Two-sided bounds on the lowest M = 0⁺ level of charges −1, −1, +5/4 with masses 2, 1, ∞ in a plane

Particles 1, 2 and 3 have charges −1, −1, +5/4 and masses 2, 1, ∞, and move in a continuous plane, with 1/r potentials. With ħ = 1,
H = p₁²/4 + p₂²/2 − 1.25/r₁ − 1.25/r₂ + 1/r₁₂,
where r₁ and r₂ are measured from particle 3.
The M = 0⁺ sector has angular momentum 0 and even parity under reflection. Its continuum starts at E∞ = −6.25, the 1s energy of the pair (1, 3). Enclose its lowest level E₁, relative to the binding energy B₁ = E∞ − E₁.

Bounds and the final ranges are rounded outwards (lower ends down, upper ends up). Gaps, shortfalls and percentages come from the printed numbers, unless stated otherwise.

Dropping the repulsion. Removing the positive term 1/r₁₂ lowers every level and leaves the hydrogenic energies −1.5625/(n₁ − ½)² − 0.78125/(n₂ − ½)², of which those with both particles above 1s lie in the continuum. So E₁ ≥ −9.375 (1s1s), E₂ ≥ −6.598 (1s2s) and E₃ ≥ −6.375 (1s3s). Particle 1's orbital is named first. The radial functions begin 1s ∝ exp(−5r₁), 1s ∝ exp(−2.5r₂), 2s ∝ (1 − (5/3)r₂) exp(−(5/6)r₂) and 3s ∝ (1 − 2r₂ + 0.5r₂²) exp(−0.5r₂).

Bazley's projection. Part of the repulsion can be put back: summed over the lowest j of these states, Cauchy–Schwarz gives 1/r₁₂ ≥ Σ |m⟩(D⁻¹)ₘₙ⟨n| with Dₘₙ = ⟨m|r₁₂|n⟩. For 1s1s, 1s2s and 1s3s,
D ≈ [0.460, −0.122, −0.0516; −0.122, 2.81, −0.894; −0.0516, −0.894, 7.60],
D⁻¹ ≈ [2.20, 0.104, 0.0272; 0.104, 0.375, 0.0448; 0.0272, 0.0448, 0.137],
whose diagonal keeps 57%, 73% and 72% of their mean repulsions 3.87, 0.513 and 0.191. Adding such a matrix, unrounded, to the j energies and diagonalizing gives the bounds below. States left out keep their energies, and are named in brackets where they set a bound.
j | up to | E₁ ≥ | E₂ ≥
1 | 1s1s | −7.202 | −6.598 (1s2s)
2 | 1s2s | −7.186 | −6.375 (1s3s)
3 | 1s3s | −7.183 | −6.314 (1s4s)
4 | 1s4s | −7.182 | −6.289 (1s5s)
5 | 1s5s | −7.182 | −6.276 (1s6s)

Temple and Lehmann. Take the bound on E₂ as ρ = −6.276. No level lies between E₁ and ρ, so (H − E₁)(H + 6.276) ≥ 0. Any ψ with ⟨H⟩ < −6.276 and variance σ² then gives E₁ ≥ ⟨H⟩ − σ²/(−6.276 − ⟨H⟩). Temple's bound uses the lowest Rayleigh–Ritz function, and Lehmann's the function that maximizes the right-hand side, among
ψ = P(Ω) exp(−5r₁ − 2.2r₂) + P(Ω − 1) exp(−11r₁ − 11r₂),
where each P(n) is a polynomial of degree n in r₁, r₂, r₁₂ (absent for n < 0). In a plane 1/r isn't square-integrable, so ‖Hψ‖ is finite only if the poles cancel. P is therefore restricted so that each term has the logarithmic slopes −5 in r₁, −2.5 in r₂ and 4/3 in r₁₂ at every contact where it doesn't vanish. The first that qualifies is, to three digits,
(1 − 0.3r₂ + (4/3)r₁₂ − 0.4r₂r₁₂) exp(−5r₁ − 2.2r₂).
For φ = exp(−5r₁ − 2.2r₂), with θᵢ the angle at particle i,
Hφ/φ ≈ −8.67 − 0.15/r₂ + 1/r₁₂,
[H, r₁₂]φ/φ ≈ −0.75/r₁₂ + 2.5 cos θ₁ + 2.2 cos θ₂,
so a factor 1 + (4/3)r₁₂ cancels φ's pole at r₁₂ = 0. The table gives the Ritz upper bound, that function's variance, the two lower bounds, and the gap from Lehmann to Ritz.
Ω | terms | Ritz | σ² | Temple | Lehmann | gap/B₁ | seconds
2 | 2 | −6.376 | 2.24 | −29 | −29 | 83 | 0.03
3 | 10 | −6.512 | 0.211 | −7.41 | −7.14 | 2.3 | 0.07
4 | 29 | −6.521 | 0.0497 | −6.73 | −6.580 | 0.22 | 0.1
5 | 59 | −6.5234 | 0.00782 | −6.556 | −6.5281 | 0.017 | 0.2
6 | 102 | −6.52382 | 0.00198 | −6.5319 | −6.52477 | 0.0035 | 0.6
7 | 160 | −6.52390 | 5.62e-4 | −6.5262 | −6.52423 | 0.0012 | 1
8 | 235 | −6.523918 | 1.695e-4 | −6.52461 | −6.52408 | 5.9e-4 | 4
Interval arithmetic certifies −6.52408 ≤ E₁ ≤ −6.523918, and the upper bound gives the scale B₁ ≈ 0.2739.

What mattered for E₁. With the space at Ω = 6 restricted in one way at a time, the unrounded bounds lie this far from the unrounded Ritz value at Ω = 8, in units of B₁:
restriction | terms | Ritz above | Lehmann below
full space | 102 | 3.3e-4 | 0.0031
without exp(−11r₁ − 11r₂) | 64 | 9.6e-4 | 0.17
Lifting the cusp conditions, at the price of an infinite variance, takes the Ritz excess from 0.0089 to 0.0043 at Ω = 4 (55 terms), from 0.0015 to 9.8e-4 at Ω = 5 (91 terms) and from 3.3e-4 to 2.0e-4 at Ω = 6 (140 terms).

Uncertified moments of three trial functions for E₁:
function | Ritz, Ω = 3 | Lehmann, Ω = 3 | Ritz, Ω = 8
⟨r₁⟩ | 0.2100 | 0.2054 | 0.2105
⟨r₂⟩ | 1.011 | 1.145 | 1.132
⟨r₁₂⟩ | 1.058 | 1.183 | 1.179
⟨1/r₁₂⟩ | 1.715 | 1.514 | 1.639

Lehmann's bound on E₁ at Ω = 6, with other proved values of ρ, each rounded down, and its shortfall from the upper bound −6.523918:
level that ρ bounds, and how | ρ | E₁ ≥ | shortfall/B₁
E₂, Bazley, j = 2 | −6.375 | −6.52550 | 0.0058
E₂, as above | −6.276 | −6.52477 | 0.0031

Bazley's slack. At j = 5, with an eigenvector of about 0.993 1s1s − 0.11 1s2s − 0.028 1s3s − 0.012 1s4s + …, the bound E₁ ≥ −7.182 falls short of the best upper bound by 2.4 B₁. By the unrounded bounds, adding the single state 2s2s recovers 0.0049% of the shortfall and 2p2p 0.13%. Adding 2s3s recovers under 0.001%. These gains needn't add, and these states together recover 0.16%.

What follows. Far out, particle 2 feels −0.25/r, so B = 0.03125/ν² defines an effective quantum number ν. The last 3 columns show how far each lower bound falls short of the best upper one, divided by that level's scale.
k | Bₖ | ν | no repulsion | Bazley | Lehmann
1 | 0.273918 to 0.274080 | 0.337 to 0.338 | 10 | 2.4 | 5.9e-4